A particle in a polyomino of 16 squares with three partitions

· · A B · ·
C D E F G H
I J K L M N
· · O P · ·

A to P are unit squares. Walls of zero thickness stand between A and E, between F and G and between G and H. Bound the lowest eigenvalue λ of the continuum −∇² in the lettered region, with ψ = 0 on its walls. How is the kinetic energy shared between the directions?

Bounds, including the ranges in percent, are rounded outwards (lower ones down, upper ones up). Gaps and those ranges come from the printed bounds.

Enlarging the region lowers λ, so the enclosing 6×4 box gives λ ≥ π²(1/36 + 1/16) ≥ 0.8910. Rounding it into a disc of the same area 16 also lowers it (Faber–Krahn), so λ ≥ 2.4048²π/16 ≥ 1.135. Along a wall-to-wall chord of length ℓ, the kinetic energy is at least π²/ℓ² per unit probability. Summed over the axis-parallel chords through a point, 1/ℓ² is 1/36 + 1/16 = 13/144 in L; 1/16 + 1/16 = 1/8 in F; 1/36 + 1/9 = 5/36 in K; 1/16 + 1/9 = 25/144 in E; 1/36 + 1/4 = 5/18 in I, J, M and N; 1/16 + 1/4 = 5/16 in B, C, D and P; and no less in A, G, H and O. So λ ≥ 13π²/144 ≥ 0.8910.

The inscribed 4×2 rectangle CDEFIJKL gives λ ≤ 5π²/16 ≤ 3.085. A better trial state mixes the normalized ground states of three rectangles, each extended by zero: u₁ on CDEFIJKL (4×2, level 3.085), u₂ on EFKLOP (2×3, level 3.565) and u₃ on IJKLMN (6×1, level 10.15). Where they overlap, (∫uᵢuⱼ, ∫∇uᵢ·∇uⱼ) is (0.486, 0.834) for u₁u₂; (0.486, 1.34) for u₁u₃; (0.512, 0.704) for u₂u₃. These are rounded to the safe side, and ψ = 10u₁ + 7u₂ + u₃ has ∫ψ² ≥ 234.928 and ∫|∇ψ|² ≤ 646.751, so λ ≤ 2.753.

Hersch's method gives each shared edge its own number p, and adds p∫ψ² over that edge to the energy on one side and −p∫ψ² on the other, which changes nothing in total. Each square then separates into intervals with these Robin coefficients at their ends (∞ at walls), and λ is at least the lowest square's level. The table gives each interval's two coefficients and its ground state, with rounded constants and coordinates measured within the square, and adds up the exact levels, each rounded down.

square | x ends: ground state | y ends: ground state | level ≥
A | (∞, −2.8): sinh(2.78x) | (∞, ∞): sin(πy) | −7.720 + 9.869 = 2.149
B | (2.8, ∞): sin(2.43(1−x)) | (−2, ∞): sinh(1.92(1−y)) | 5.892 − 3.668 = 2.224
C | (∞, −1.1): sinh(0.553x) | (0, ∞): cos(πy/2) | −0.307 + 2.467 = 2.160
D | (1.1, −0.4): sin(0.459x + 0.39) | (−0.2, ∞): sin(1.43(1−y)) | 0.210 + 2.050 = 2.260
E | (0.4, 0): cos(0.593(1−x)) | (−0.3, ∞): sin(1.35(1−y)) | 0.351 + 1.829 = 2.180
F | (0, ∞): cos(πx/2) | (−0.8, 2): sinh(0.536(1−y) + 0.27) | 2.467 − 0.288 = 2.179
G | (∞, ∞): sin(πx) | (−2.8, ∞): sinh(2.78(1−y)) | 9.869 − 7.720 = 2.149
H | (∞, ∞): sin(πx) | (−2.8, ∞): sinh(2.78(1−y)) | 9.869 − 7.720 = 2.149
I | (∞, −1.1): sinh(0.553x) | (∞, 0): sin(πy/2) | −0.307 + 2.467 = 2.160
J | (1.1, −0.8): sinh(0.727x + 0.79) | (∞, 0.2): sin(1.69y) | −0.529 + 2.851 = 2.322
K | (0.8, 0.3): cos(0.981x − 0.68) | (1.2, 0.3): cos(1.10y − 0.83) | 0.962 + 1.203 = 2.165
L | (−0.3, 1.9): sin(0.813(1−x) + 0.40) | (0.9, 0.8): cos(1.22y − 0.64) | 0.660 + 1.482 = 2.142
M | (−1.9, 2): sinh(1.90(1−x) + 1.8) | (∞, 2.8): sin(2.43y) | −3.602 + 5.892 = 2.290
N | (−2, ∞): sinh(1.92(1−x)) | (∞, 2.8): sin(2.43y) | −3.668 + 5.892 = 2.224
O | (∞, 0.2): sin(1.69x) | (∞, −1.2): sinh(0.790y) | 2.851 − 0.625 = 2.226
P | (−0.2, ∞): sin(1.43(1−x)) | (∞, −0.9): sin(0.542y) | 2.050 + 0.294 = 2.344

Hence λ ≥ 2.142, set by L. Subdividing tightens this. Each row below uses the optimal p on its grid for the lower bound, and Rayleigh–Ritz with piecewise biquadratic functions for the upper one. Graded parts grow as 1:3:5:… from both ends.

parts per side | numbers p | functions | lower | upper | gap/upper | time
1 | 19 | 39 | 2.201 | 2.439 | 9.8% | 9 ms
2 equal | 102 | 205 | 2.271 | 2.409 | 5.7% | 20 ms
4 equal | 460 | 921 | 2.326 | 2.396 | 2.9% | 50 ms
8 equal | 1944 | 3889 | 2.356 | 2.390 | 1.4% | 0.2 s
8 graded | 1944 | 3889 | 2.370 | 2.386 | 0.67% | 0.2 s
16 graded | 7984 | 15969 | 2.3802 | 2.3849 | 0.20% | 0.9 s

The certificate's 2.142 closes 81% of the gap between Faber–Krahn's 1.135 and the upper bound 2.3849.

Let T be the ground state's kinetic energy along the x axis. Multiplying that term by t is the same as dividing lengths along the axis by √t, and the new level is at most 2.3849 + (t − 1)T.

t | lower | upper | hence
0.25 | 1.4403 | 1.4450 | T ≤ 1.26
0.64 | 2.0120 | 2.0187 | T ≤ 1.04
0.81 | 2.1968 | 2.2041 | T ≤ 0.990
1.21 | 2.5550 | 2.5632 | T ≥ 0.810
1.44 | 2.7316 | 2.7402 | T ≥ 0.787
4 | 4.263 | 4.277 | T ≥ 0.626

With 2.3802 ≤ λ ≤ 2.3849, T is 33% to 42% of λ along x (the best trial state has 37.6%).